Bose–Hubbard model on the sodalite net at fixed chemical potential: moment bootstrap

Each site of the infinite sodalite net (the corners and edges of space-filling truncated octahedra) holds any number of bosons, n = b†b. A site has 4 neighbours.
H = −Σ_⟨ij⟩ (b_i†b_j + h.c.) + (3/2) Σ n_i(n_i − 1).
Bound e, the lowest energy per site over all particle numbers.

Bounds and proved ranges are rounded outwards (lower ends down, upper ends up). Gaps come from the rounded bounds.

For a first lower bound, dropping (b_i − b_j)†(b_i − b_j) ≥ 0 from every bond leaves (3/2)n(n − 1) − 4n on each site. For n = 0, 1, 2, … this convex function starts 0, −4, −5, −3, 2, so e ≥ −5.

Trial states give the upper bounds −3.252 from a mean-field product with ⟨n⟩ = 1.56 and |⟨b⟩| = 1.21; −3.284 from a product of clusters of 4 sites.

The bootstrap works with the moments of a large periodic lattice's ground state, which stays a ground state when averaged over the space group, complex conjugation and the global phase. Let 1 be a neighbour of site 0, and average over the choices. Then
e = (3/2)⟨b†²b²⟩ − 4⟨b₀†b₁⟩.
Minimizing this under constraints that the ground state obeys gives a lower bound. For any operators O, the matrix ⟨O†O′⟩ is positive (positivity), and ⟨[H, O]⟩ = 0 (stationarity). As no O can lower the energy, the matrix G(O, O′) = ½⟨O†[H, O′] + O′†[H, O]⟩ is positive too (stability). For example,
G(b, b) = −3⟨b†²b²⟩ + 4⟨b₀†b₁⟩
G(b†, b†) = 6⟨n⟩ + 3⟨b†²b²⟩ − 4⟨b₀†b₁⟩
G(n, n) = 4⟨b₀†b₁⟩
G(b², b²) = −3⟨b†²b²⟩ − 6⟨b†³b³⟩ + 8⟨b₀†²b₀b₁⟩
G(b†b², b†b²) = −3⟨b†²b²⟩ − 9⟨b†³b³⟩ − 3⟨b†⁴b⁴⟩ + 8⟨b₀†²b₀b₁⟩ + 4⟨b₀†³b₀²b₁⟩
G(b†², b†²) = 6 + 48⟨n⟩ + 39⟨b†²b²⟩ + 6⟨b†³b³⟩ − 16⟨b₀†b₁⟩ − 8⟨b₀†²b₀b₁⟩
G(b, b†b²) = −3⟨b†²b²⟩ − 3⟨b†³b³⟩ + 4⟨b₀†²b₀b₁⟩

The first rung is positivity for the operators 1, b₀², b₀³, and b, b† and n on site 0 and its 4 neighbours. Later rungs add stationarity and stability, which grow with the moments in use, and these groups of operators with their adjoints (not counting any that the first rung has):
hops (8 operators): b_i†b_j, n_j on bonds at site 0
far (20 operators): b within two steps
two-step (32 operators): b_i†b_k for two-step paths that contain site 0
cubics (42 operators): b_i, n_i b_i, n_i b_j, b_i†b_j² on the hops' bonds
pairs (17 operators): b_i², b_i b_j there
quartics (25 operators): b_i†²b_i², b_i†²b_i b_j, n_i n_j there
integers: ⟨O†(n₀ − m)(n₀ − m − 1)O′⟩ is positive, for m = 0…3 and O of degree 2 or less
Each dual certificate is checked in interval arithmetic. Its residual is controlled by a priori bounds ⟨b†ᵏbᵏ⟩ ≤ 2.4, 3.2, 5.5, 11, … for k = 1, 2, …, which follow from G(bᵏ, bᵏ) ≥ 0.

Each row keeps the earlier constraints. Where there was a choice, the first column shows the gap that each candidate would leave, and the best was taken. Gaps to −3.284 are relative to the size of the best trial state's hopping energy, which is 5.86.
gap if added | added | moments | largest matrix | e ≥ | gap | seconds (other candidates excluded)
– | first rung | 9 | 6 | −5.042 | 30% | 0.03
– | stationarity and stability | 15 | 6 | −5.042 | 30% | 0.02
hops 6.4%, far 30%, two-step 13%, cubics 10%, pairs 30%, quartics 25%, integers 29% | hops | 54 | 14 | −3.657 | 6.4% | 0.07
far 6.4%, two-step 4.4%, cubics 4.5%, pairs 5.6%, quartics 4.4%, integers 6.4% | quartics | 129 | 39 | −3.541 | 4.4% | 0.1
far 4.3%, two-step 2.8%, cubics 3.9%, pairs 4.4%, integers 4.2% | two-step | 284 | 71 | −3.446 | 2.8% | 0.5
far 2.4%, cubics 2.6%, pairs 2.7%, integers 2.8% | far | 296 | 71 | −3.423 | 2.4% | 0.5
cubics 2.0%, pairs 2.4%, integers 2.4% | cubics | 507 | 71 | −3.400 | 2.0% | 1
pairs 2.0%, integers 2.0% | integers | 519 | 71 | −3.400 | 2.0% | 2
– | pairs | 519 | 71 | −3.399 | 2.0% | 2
The last rung has 55 stationarity equations. Its gap is 4.4%* without quartics, 3.7% without stability, 2.7% without two-step, 2.6% without far, 2.4% without cubics, 2.2% without hops and still 2.0% without any one of stationarity, integers or pairs. An asterisk means that the solver stalled short of the optimum, and the entry is the best that was certified with those constraints or some of them.

Some optimal moments of the first and last rungs follow. They are uncertified, and quantities at an optimum use their unrounded values. Extremizing a moment on the last rung, with the energy held below the best trial state's, proves a range for it. A dash marks a first-rung moment that isn't in e.
moment | first rung | last rung | proved range
⟨n⟩ | 1.83 | 1.59 | 1.47 to 1.65
⟨b†²b²⟩ | 1.53 | 1.74 | 1.48 to 1.89
⟨b₀†b₁⟩ | 1.83 | 1.50 | 1.37 to 1.56
⟨n₀n₁⟩ | – | 2.41 | 2.09 to 2.60
⟨b†³b³⟩ | – | 1.25 | 0.95 to 1.42
At the last optimum, G(b, b†b²)² ≤ G(b, b) G(b†b², b†b²) reads 1.16² ≤ 0.794 × 4.19. The density is strictly between 1 and 2, which excludes a Mott insulator of integer filling. Maximizing e under the same constraints, with no trial state, gives e ≤ −0.421. In all, −3.399 ≤ e ≤ −3.284. Fitted to the last rung's moments, the operator A ≈ b₀ + 0.3n₀b₀ − 0.36 Σ_j b_j + 0.022n₀ Σ_j b_j − 0.019 Σ_j n_j b_j has ⟨A†A⟩ = 0.00054 before rounding, against 1.6 for its first term alone, so its square is a nearly tight constraint.

With stationarity, stability, hops, quartics and two-step added, at other chemical potentials:
coefficient of Σ n | e ≥ | trial state's e | ⟨n⟩
3/2 | −1.46 | −1.33 | 0.76 to 1.17
3/4 | −2.35 | −2.21 | 1.01 to 1.45
−3/4 | −4.74 | −4.56 | 1.55 to 1.98
−3/2 | −6.24 | −6.03 | 1.82 to 2.25